An electron in a hexagonal nanocrystal with 18 facets

In nm, the crystal is cut out by 2x − z ≤ 5, 2x + z ≤ 5 and x + 2z ≤ 7, with their images under rotations by 60° about z. Bound the lowest eigenvalue λ of the continuum −∇² with hard walls, and the confinement energy 38.1λ/m meV for an effective mass of m = 0.2 electron masses.

Bounds are rounded outwards (lower ones down, upper ones up). Gaps, percentages and energies in meV come from the printed bounds.

facet | copies | corners | area | distance from (0, 0, 0) | copies×area/distance
2x − z = 5 | 6 | (0, 0, −5), (5/2, 5√3/6, 0), (5/2, −5√3/6, 0) | 25√15/12 | √5 | 25√3/2
2x + z = 5 | 6 | (5/2, −5√3/6, 0), (5/2, 5√3/6, 0), (1, √3/3, 3), (1, −√3/3, 3) | 7√15/4 | √5 | 21√3/2
x + 2z = 7 | 6 | (1, −√3/3, 3), (1, √3/3, 3), (0, 0, 7/2) | √15/6 | 7√5/5 | 5√3/7

The volume is 125√3/6 + 35√3/2 + 7√3/3 = 122√3/3, and a ball of that volume has a lower level (Faber–Krahn), so λ ≥ 1.503. A trial state that is constant on scaled copies of the surface gives λ ≤ π²Σ(area/distance)/(3×volume) ≈ π²×41.074/(3×70.437), at most 1.919.

The section at height z has the area S = 25√3/2 + 5√3 z + √3 z²/2 for −5 ≤ z ≤ 0, 25√3/2 − 5√3 z + √3 z²/2 for 0 ≤ z ≤ 3 and 98√3 − 56√3 z + 8√3 z² for 3 ≤ z ≤ 7/2. By Faber–Krahn in the plane it costs at least V = (2.4048255…)²π/S, so the lowest level of −f″ + Vf is a lower bound. With each slab's least V, integrate −f″ + Vf = 1.39f downwards from f(7/2) = 0:

down to z | largest S | V ≥ | −f′/f
3 | 3.464 | 5.24 | 2.60
2.5 | 5.413 | 3.35 | 1.62
2 | 7.794 | 2.33 | 1.17
1.5 | 10.61 | 1.71 | 0.846
1 | 13.86 | 1.31 | 0.565
0.5 | 17.54 | 1.03 | 0.294
0 | 21.65 | 0.839 | 0.0044
−0.5 | 21.65 | 0.839 | −0.284
−1 | 17.54 | 1.03 | −0.550
−1.5 | 13.86 | 1.31 | −0.816
−2 | 10.61 | 1.71 | −1.10
−2.5 | 7.794 | 2.33 | −1.34
−3 | 5.413 | 3.35 | −1.18
−3.5 | 3.464 | 5.24 | 0.551
−4 | 1.949 | 9.32 | 2.60
−4.5 | 0.8660 | 20.9 | 4.39
−5 | 0.2165 | 83.9 | 9.08

With no node, λ ≥ 1.39. Among states even under x → −x and y → −y, Liu's Crouzeix–Raviart bound (10967 faces) puts the first two levels above 1.52 and 2.58. Given the second, Lehmann–Goerisch turns each Ritz upper bound into a lower one, here with polynomials on 63 tetrahedra:

degree | functions | lower | upper | gap/upper | time
2 | 77 | 1.584 | 1.685 | 6.0% | 20 ms
3 | 267 | 1.6448 | 1.6491 | 0.26% | 30 ms
4 | 642 | 1.64713 | 1.64790 | 0.047% | 60 ms
6 | 2199 | 1.647596 | 1.647693 | 0.0059% | 0.3 s

With 1.647596 ≤ λ ≤ 1.647693, the energy is 313.867 to 313.886 meV, of which Faber–Krahn proves 91% and the slices 84%. The lowest level that is odd under x → −x lies in [3.5222, 3.5281], by the same method, so it is 357.0 to 358.3 meV higher.